A lower bound worked in full for singlet BeS, (4e, 4o)

The bond length is set to 1.75 Å. H is the Coulomb Hamiltonian of 4 electrons in the 4 natural orbitals of a ¹A₁ CASSCF/cc-pVDZ solution, with 8 inner orbitals (6 a₁, 1 b₁, 1 b₂) kept full.

Orbitals (C2v labels; main atomic weights):
1 (b₁), 2 (b₂): π; S 3p 86%, Be 2p 14%
3 (b₁), 4 (b₂): π*; Be 2p 78%, S 3p 14%

With E_pq = Σ_σ a†_pσ a_qσ, and leaving out the constant energy of the nuclei and inner orbitals, H = Σ h_pq E_pq + ½ Σ (pq|rs)(E_pq E_rs − δ_qr E_ps). The integrals below, rounded to whole millihartrees (mEh), define this finite model, whose lower bounds say nothing about the continuum. Those not related to them by permutation symmetry are zero.
h₁₁ = −1437, h₂₂ = −1437, h₃₃ = −1030, h₄₄ = −1030, h₁₃ = −176, h₂₄ = −176
(11|11) = 401, (22|22) = 401, (33|33) = 358, (44|44) = 358, (11|22) = 362, (11|33) = 350, (11|44) = 324, (22|33) = 324, (22|44) = 350, (33|44) = 327
(12|12) = 19, (13|13) = 84, (14|14) = 9, (23|23) = 9, (24|24) = 84, (34|34) = 15
(11|13) = 65, (11|24) = 55, (12|14) = 5, (12|23) = 5, (12|34) = 13, (13|22) = 55, (13|24) = 66, (13|33) = 18, (13|44) = 17, (14|23) = 9, (22|24) = 65, (24|33) = 17, (24|44) = 18

Enclose its lowest singlet energy E by a trial state and a certificate short enough to check.

Energy bounds are rounded outwards (lower ones down, upper ones up), and floors on eigenvalues and the certificate's constant are rounded down. Gaps come from the printed energies.

The determinant Φ with occupations |2200⟩ has E₀ = 2h₁₁ + 2h₂₂ + (11|11) + (22|22) + 4(11|22) − 2(12|12) = −3536. These orthogonal functions have its spin:
E₃₁E₄₂Φ, with squared norm 4 and coupling to Φ 4(13|24) − 2(14|23) = 246
E₃₁²Φ/2, with coupling to Φ (13|13) = 84, lies −2h₁₁ + 2h₃₃ − (11|11) + (33|33) − 4(11|22) + 4(22|33) + 2(12|12) − 2(23|23) = 639 above it
E₄₂²Φ/2, with coupling to Φ (24|24) = 84
E₃₁²E₄₂²Φ/4, with coupling to Φ 0
On Φ and these, H − E₀ has the lower triangle [0; 246, 3124; 84, 238, 639; 84, 238, 0, 639; 0, 246, 84, 84, 1410]. The coefficients 1, −0.06, −0.11, −0.11, 0.02 give E ≤ −3536 − 34.2522/1.039 ≤ −3568.96. Full CI, which is numerically exact, gives E ≤ −3570.781, so the correlation energy E₀ − E is 34.781 mEh.

On 4 electrons, H is a sum over pairs of K = (h + h′)/3 + v, where h and h′ act on the pair's two electrons and v is their repulsion. A singlet has on average 3 singlet and 3 triplet pairs. Each costs at least K's lowest eigenvalue for its spin (the D condition). The normalized pair 11 has 2×(−1437)/3 + 401 = −557.0, and 12 has (−1437 − 1437)/3 + 362 ± 19. Here are K's blocks, as rounded lower triangles, each with a floor on its eigenvalues that was proved by exact elimination.
Singlet 11, 13, 22, 24, 33, 44: [−557.0; 9.0, −388.3; 19.0, 7.1, −557.0; 7.1, 22.0, 9.0, −388.3; 84.0, −57.5, 9.0, 0, −328.7; 9.0, 0, 84.0, −57.5, 15.0, −328.7] ≥ −600.0
Singlet 12, 14, 23, 34: [−577.0; 1.3, −489.3; 1.3, 79.0, −489.3; 75.0, −41.7, −41.7, −344.7] ≥ −601.1
Triplet 12, 14, 23, 34: [−615.0; −8.7, −507.3; 8.7, −53.0, −507.3; 57.0, −41.7, 41.7, −374.7] ≥ −627.9
Triplet 13, 24: [−556.3; 4.0, −556.3] ≥ −560.4
So E ≥ −3×601.1 − 3×627.9 = −3687.0, a gap of 334% of the correlation energy.

Holes give the Q condition. The full shell has the Fock elements F₁₁ = −1437 + 401 + 2×362 − 19 + 2×350 − 84 + 2×324 − 9 = 924, F₂₂ = −1437 + 401 + 2×362 − 19 + 2×324 − 9 + 2×350 − 84 = 924, F₃₃ = −1030 + 358 + 2×350 − 84 + 2×324 − 9 + 2×327 − 15 = 1222, F₄₄ = −1030 + 358 + 2×324 − 9 + 2×350 − 84 + 2×327 − 15 = 1222, F₁₃ = 46 and F₂₄ = 46, and the energy tr(h + F) = −642. Its 4 holes have −F for h and the same repulsion, and form 3 singlet and 3 triplet pairs.
Singlet 11, 13, 22, 24, 33, 44: [−215.0; 70.2, −281.3; 19.0, 7.1, −215.0; 7.1, 22.0, 70.2, −281.3; 84.0, 3.8, 9.0, 0, −456.7; 9.0, 0, 84.0, 3.8, 15.0, −456.7] ≥ −494.5
Singlet 12, 14, 23, 34: [−235.0; 44.7, −382.3; 44.7, 79.0, −382.3; 75.0, 1.7, 1.7, −472.7] ≥ −495.7
Triplet 12, 14, 23, 34: [−273.0; 34.7, −400.3; −34.7, −53.0, −400.3; 57.0, 1.7, −1.7, −502.7] ≥ −516.6
Triplet 13, 24: [−449.3; 4.0, −449.3] ≥ −453.4
So E ≥ −642 − 3×495.7 − 3×516.6 = −3678.9, a gap of 311%.

Subtracting squares first does better. Let γ_pq = ⟨E_pq⟩ and Γ_pq,rs = Σ_στ ⟨a†_pσ a†_qτ a_sτ a_rσ⟩ = Γ_qp,sr = Γ_rs,pq in a real state, so that ⟨H⟩ = Σ h_pq γ_pq + ½ Σ (pr|qs) Γ_pq,rs. ‖B‖² is ⟨B†B⟩ summed over any spin components, and P†_pq = a†_p↑a†_q↓ + a†_q↑a†_p↓ (one term if p = q).
s₁ = ‖E₂₄ + 0.66E₁₃ + 0.23E₃₁ + 0.21E₄₂‖² = 0.0529γ₁₁ + 0.0441γ₂₂ + 0.4356γ₃₃ + γ₄₄ + 0.4885Γ₁₃,₃₁ + 1.0441Γ₂₄,₄₂ + 0.3036Γ₁₁,₃₃ + 0.7372Γ₁₂,₃₄ + 1.4166Γ₁₄,₃₂ + 0.42Γ₂₂,₄₄
s₂ = ‖E₂₁ + 0.84E₄₃ + 0.51E₁₄ + 0.27E₁₂‖² = γ₁₁ + 0.0729γ₂₂ + 0.7056γ₃₃ + 0.2601γ₄₄ + 0.2754γ₂₄ + 1.0729Γ₁₂,₂₁ + 0.2601Γ₁₄,₄₁ + 0.7056Γ₃₄,₄₃ + 0.54Γ₁₁,₂₂ + 1.02Γ₁₁,₂₄ + 0.2754Γ₁₂,₄₁ + 0.4536Γ₁₃,₂₄ + 0.8568Γ₁₃,₄₄ + 1.68Γ₁₄,₂₃
s₃ = ‖P†₂₂ + 0.24P†₂₄ + 0.11P†₄₄ + 0.05P†₁₃‖² = 1.1323 − 0.0025γ₁₁ − 1.0576γ₂₂ − 0.0025γ₃₃ − 0.0697γ₄₄ − 0.5328γ₂₄ + 0.0025Γ₁₃,₁₃ + 0.0025Γ₁₃,₃₁ + 0.5Γ₂₂,₂₂ + 0.0576Γ₂₄,₂₄ + 0.0576Γ₂₄,₄₂ + 0.00605Γ₄₄,₄₄ + 0.1Γ₁₃,₂₂ + 0.024Γ₁₃,₂₄ + 0.024Γ₁₃,₄₂ + 0.011Γ₁₃,₄₄ + 0.48Γ₂₂,₂₄ + 0.11Γ₂₂,₄₄ + 0.0528Γ₂₄,₄₄
s₄ = ‖E₁₃ − 0.38E₄₄ + 0.14E₃₁ + 0.13E₄₂‖² = 0.0196γ₁₁ + 0.0169γ₂₂ + γ₃₃ + 0.1444γ₄₄ − 0.0988γ₂₄ + 1.0196Γ₁₃,₃₁ + 0.0169Γ₂₄,₄₂ + 0.1444Γ₄₄,₄₄ + 0.28Γ₁₁,₃₃ + 0.26Γ₁₂,₃₄ + 0.0364Γ₁₄,₃₂ − 0.8664Γ₁₄,₃₄ − 0.0988Γ₂₄,₄₄
s₅ = ‖P†₁₂ + 0.55P†₁₄ + 0.1P†₃₄‖² = 2.625 − 1.3025γ₁₁ − γ₂₂ − 0.01γ₃₃ − 0.3125γ₄₄ − 0.11γ₁₃ − 1.1γ₂₄ + Γ₁₂,₁₂ + Γ₁₂,₂₁ + 0.3025Γ₁₄,₁₄ + 0.3025Γ₁₄,₄₁ + 0.01Γ₃₄,₃₄ + 0.01Γ₃₄,₄₃ + 1.1Γ₁₂,₁₄ + 0.2Γ₁₂,₃₄ + 1.1Γ₁₂,₄₁ + 0.2Γ₁₂,₄₃ + 0.11Γ₁₄,₃₄ + 0.11Γ₁₄,₄₃
s₆ = ‖P†₁₁ + 0.13P†₃₃ + 0.1P†₁₃‖² = 1.0369 − 1.01γ₁₁ − 0.0269γ₃₃ − 0.226γ₁₃ + 0.5Γ₁₁,₁₁ + 0.01Γ₁₃,₁₃ + 0.01Γ₁₃,₃₁ + 0.00845Γ₃₃,₃₃ + 0.2Γ₁₁,₁₃ + 0.13Γ₁₁,₃₃ + 0.026Γ₁₃,₃₃
s₇ = ‖E₁₄ − 0.45E₁₂ − 0.29E₄₃ − 0.15E₂₁‖² = 0.0225γ₁₁ + 0.2025γ₂₂ + 0.0841γ₃₃ + γ₄₄ − 0.9γ₂₄ + 0.225Γ₁₂,₂₁ + Γ₁₄,₄₁ + 0.0841Γ₃₄,₄₃ + 0.135Γ₁₁,₂₂ − 0.3Γ₁₁,₂₄ − 0.9Γ₁₂,₄₁ + 0.261Γ₁₃,₂₄ − 0.58Γ₁₃,₄₄ + 0.087Γ₁₄,₂₃
s₈ = ‖E₂₃ + 0.42E₄₃ + 0.14E₂₁‖² = 0.0196γ₁₁ + 1.1764γ₃₃ + 0.28γ₁₃ + 0.0196Γ₁₂,₂₁ + Γ₂₃,₃₂ + 0.1764Γ₃₄,₄₃ + 0.28Γ₁₂,₂₃ + 0.1176Γ₁₄,₂₃ + 0.84Γ₂₃,₃₄
s₉ = ‖E₂₄ + 0.14E₃₁ + 0.12E₄₂ + 0.04E₁₁‖² = 0.0212γ₁₁ + 0.0144γ₂₂ + γ₄₄ + 0.0016Γ₁₁,₁₁ + 0.0196Γ₁₃,₃₁ + 1.0144Γ₂₄,₄₂ + 0.0112Γ₁₁,₁₃ + 0.0896Γ₁₂,₁₄ + 0.28Γ₁₂,₃₄ + 0.0336Γ₁₄,₃₂ + 0.24Γ₂₂,₄₄

In ⟨H⟩ − 103.9s₁ − 22s₂ − 139s₃ − 88s₄ − 38.3s₅ − 119.6s₆ − 40s₇ − 36.5s₈ − 49s₉, these coefficients change:
constant: −1.1323×139 − 2.625×38.3 − 1.0369×119.6 ≥ −381.95
γ₁₁: −1437 − 0.0529×103.9 − 22 + 0.0025×139 − 0.0196×88 + 1.3025×38.3 + 1.01×119.6 − 0.0225×40 − 0.0196×36.5 − 0.0212×49 ≈ −1297.85
γ₂₂: −1437 − 0.0441×103.9 − 0.0729×22 + 1.0576×139 − 0.0169×88 + 38.3 − 0.2025×40 − 0.0144×49 ≈ −1268.17
γ₃₃: −1030 − 0.4356×103.9 − 0.7056×22 + 0.0025×139 − 88 + 0.01×38.3 + 0.0269×119.6 − 0.0841×40 − 1.1764×36.5 ≈ −1221.14
γ₄₄: −1030 − 103.9 − 0.2601×22 + 0.0697×139 − 0.1444×88 + 0.3125×38.3 − 40 − 49 ≈ −1219.67
γ₁₃: −352 + 0.11×38.3 + 0.226×119.6 − 0.28×36.5 ≈ −330.98
γ₂₄: −352 − 0.2754×22 + 0.5328×139 + 0.0988×88 + 1.1×38.3 + 0.9×40 ≈ −197.18
Γ₁₁,₁₁: 200.5 − 0.5×119.6 − 0.0016×49 ≈ 140.62
Γ₁₂,₁₂: 362 − 38.3 = 323.7
Γ₁₂,₂₁: 19 − 1.0729×22 − 38.3 − 0.225×40 − 0.0196×36.5 ≈ −52.62
Γ₁₃,₁₃: 350 − 0.0025×139 − 0.01×119.6 ≈ 348.46
Γ₁₃,₃₁: 84 − 0.4885×103.9 − 0.0025×139 − 1.0196×88 − 0.01×119.6 − 0.0196×49 ≈ −58.98
Γ₁₄,₁₄: 324 − 0.3025×38.3 ≈ 312.41
Γ₁₄,₄₁: 9 − 0.2601×22 − 0.3025×38.3 − 40 ≈ −48.31
Γ₂₂,₂₂: 200.5 − 0.5×139 = 131
Γ₂₃,₃₂: 9 − 36.5 = −27.5
Γ₂₄,₂₄: 350 − 0.0576×139 ≈ 341.99
Γ₂₄,₄₂: 84 − 1.0441×103.9 − 0.0576×139 − 0.0169×88 − 1.0144×49 ≈ −83.68
Γ₃₃,₃₃: 179 − 0.00845×119.6 ≈ 177.99
Γ₃₄,₃₄: 327 − 0.01×38.3 ≈ 326.62
Γ₃₄,₄₃: 15 − 0.7056×22 − 0.01×38.3 − 0.0841×40 − 0.1764×36.5 ≈ −10.71
Γ₄₄,₄₄: 179 − 0.00605×139 − 0.1444×88 ≈ 165.45
Γ₁₁,₁₃: 130 − 0.2×119.6 − 0.0112×49 ≈ 105.53
Γ₁₁,₂₂: 19 − 0.54×22 − 0.135×40 = 1.72
Γ₁₁,₂₄: 10 − 1.02×22 + 0.3×40 = −0.44
Γ₁₁,₃₃: 84 − 0.3036×103.9 − 0.28×88 − 0.13×119.6 ≈ 12.27
Γ₁₂,₁₄: 110 − 1.1×38.3 − 0.0896×49 ≈ 63.48
Γ₁₂,₂₃: 10 − 0.28×36.5 = −0.22
Γ₁₂,₃₄: 132 − 0.7372×103.9 − 0.26×88 − 0.2×38.3 − 0.28×49 ≈ 11.14
Γ₁₂,₄₁: 10 − 0.2754×22 − 1.1×38.3 + 0.9×40 ≈ −2.19
Γ₁₂,₄₃: 18 − 0.2×38.3 = 10.34
Γ₁₃,₂₂: 10 − 0.1×139 = −3.9
Γ₁₃,₂₄: 26 − 0.4536×22 − 0.024×139 − 0.261×40 ≈ 2.24
Γ₁₃,₃₃: 36 − 0.026×119.6 ≈ 32.89
Γ₁₃,₄₂: 18 − 0.024×139 ≈ 14.66
Γ₁₃,₄₄: −0.8568×22 − 0.011×139 + 0.58×40 ≈ 2.82
Γ₁₄,₂₃: 26 − 1.68×22 − 0.087×40 − 0.1176×36.5 ≈ −18.73
Γ₁₄,₃₂: 132 − 1.4166×103.9 − 0.0364×88 − 0.0336×49 ≈ −20.03
Γ₁₄,₃₄: 34 + 0.8664×88 − 0.11×38.3 ≈ 106.03
Γ₁₄,₄₃: −0.11×38.3 ≈ −4.21
Γ₂₂,₂₄: 130 − 0.48×139 = 63.28
Γ₂₂,₄₄: 84 − 0.42×103.9 − 0.11×139 − 0.24×49 ≈ 13.31
Γ₂₃,₃₄: −0.84×36.5 = −30.66
Γ₂₄,₄₄: 36 − 0.0528×139 + 0.0988×88 ≈ 37.36
Sharing each, unrounded, among its equal moments gives new integrals, and a new K.
Singlet 11, 13, 22, 24, 33, 44: [−583.99; −3.39, −550.19; 1.72, −2.76, −583.45; −0.31, 8.45, −1.73, −570.97; 12.27, −54.76, 9.00, 0, −458.11; 9.00, 2.00, 13.31, −20.06, 15.00, −482.21] ≥ −585.91
Singlet 12, 14, 23, 34: [−584.26; −2.22, −575.07; −0.27, −19.38, −533.27; 10.74, −4.25, −31.19, −497.69] ≥ −585.91
Triplet 12, 14, 23, 34: [−479.02; −0.03, −478.45; 0.05, 0.65, −478.27; 0.40, −0.04, 0.53, −476.28] ≥ −479.08
Triplet 13, 24: [−432.22; −6.21, −403.61] ≥ −433.52
So E ≥ −381.95 − 3×585.91 − 3×479.08 = −3576.92, a gap of 18%, and with the short trial state −3576.92 ≤ E ≤ −3568.96.

What each square buys, with the weights optimized afresh each time:
square | E ≥ with those up to it | E ≥ with all but it
s₁ | −3634.2 | −3644.6
s₂ | −3633.7 | −3599.3
s₃ | −3606.9 | −3622.6
s₄ | −3604.1 | −3598.6
s₅ | −3601.9 | −3603.5
s₆ | −3599.6 | −3601.8
s₇ | −3587.1 | −3599.6
s₈ | −3581.9 | −3586.4
s₉ | −3576.7 | −3581.9

A semidefinite program over all squares of aa, a†a† and a†a (DQG) certifies −3571.625 (a gap of 2.4%, in 0.02 s). Adding T1 and T2′, the sums of two squares of cubic operators whose three-electron terms cancel, gives −3570.988 (a gap of 0.60%, in 0.04 s).